Quantum Max Cut on a graph with 6 vertices and 10 edges, with weights

On 6 qubits, hᵢⱼ = (1 − SWAPᵢⱼ)/2 projects on a singlet. Bound the top eigenvalue λ of Σ w hᵢⱼ over the 10 edges:
w = 3 on 1–2
w = 2 on 3–4, 4–5, 4–6
w = 1 on 1–5, 2–3, 2–6, 3–5, 3–6, 5–6

Bounds are rounded outwards (lower ones down, upper ones up). Percentages come from the printed bounds, and the share of λ that the matching achieves is rounded down.

Any state's score bounds λ from below. A maximum cut, {1,3,6} | {2,4,5}, misses 3–6, 4–5, and scores 12/2 as a product state. Singlets on the matching 1–2, 3–5, 4–6 leave 1/4 on the other edges, and score 6 + 9/4 = 8.25.

From above, a star of d edges has Σh ≤ (d+1)/2, so the positive parts of 2⟨h⟩ − 1 form a fractional matching. Its dual, yᵢ + yⱼ ≥ w with y = 5/2 on {2}, 3/2 on {4} and 1/2 on {1,3,5,6}, gives λ ≤ (15 + 6)/2 = 10.5.

Squares of Hermitian operators are nonnegative, and expand by h² = h and {hᵢⱼ, hᵢₖ} = (hᵢⱼ + hᵢₖ − hⱼₖ)/2.
  (4 − 3h₁₂ − 2h₁₅)² = 16 − 12h₁₂ − 9h₁₅ − 3h₂₅, weight 34
  (8 − 6h₁₂ − 3(h₂₃ + h₂₆))² = 64 − 42h₁₂ − 25.5(h₂₃ + h₂₆) − 9(h₁₃ + h₁₆) − 4.5h₃₆, weight 12
  (3 − 2(h₃₄ + h₄₅ + h₄₆))² = 9 − 4(h₃₄ + h₄₅ + h₄₆) − 2(h₃₅ + h₃₆ + h₅₆), weight 153
The weighted sum is ≥ 0, with constant 34×16 + 12×64 + 153×9 = 2689. Dropping non-edges, each coefficient of −h should reach 306w:
  1–2: 34×12 + 12×42 = 912, short by 6
  1–5: 34×9 = 306
  2–3, 2–6: 12×25.5 = 306
  3–4, 4–6: 153×4 = 612
  3–5, 5–6: 153×2 = 306
  3–6: 12×4.5 + 153×2 = 360
  4–5: 153×4 = 612
Since h ≤ 1, λ ≤ (2689 + 6)/306 < 8.8072.

Diagonalization certifies 8.61231 ≤ λ ≤ 8.61232. Measured from the lower end, the stars are 22% off and these squares 2.3%. At level k of a hierarchy, a semidefinite program finds the best sum of squares of degree-k polynomials in Paulis or swaps:
  Pauli level 1 (11 moments): λ ≤ 10.6483, 24% off
  swap level 1 (38 moments): λ ≤ 8.61232, <0.001% off
  Pauli level 2 (38 moments): λ ≤ 8.61232, <0.001% off
  swap level 2 (47 moments, 0.1 s): λ ≤ 8.61232, <0.001% off

Total spin 3 scores 0. For each lower total spin S, the top eigenvalue, and its bound from swap level 1 with ⟨hS²⟩ = S(S+1)⟨h⟩ imposed:
  S = 2, irrep [5,1], dimension 6 − 1 = 5: x/2 ≈ 4.259, where x³ − 16x² + 75x − 96 = 0; bound 4.260
  S = 1, irrep [4,2], dimension 15 − 6 = 9: 7.887; bound 7.896
  S = 0, irrep [3,3], dimension 20 − 15 = 5: x/2 ≈ 8.612, where x³ − 36x² + 407x − 1440 = 0; bound 8.613
Only S = 0 has a bound reaching λ.

By the printed squares alone, the matching achieves 8.25/8.8072 ≥ 93.6% of λ.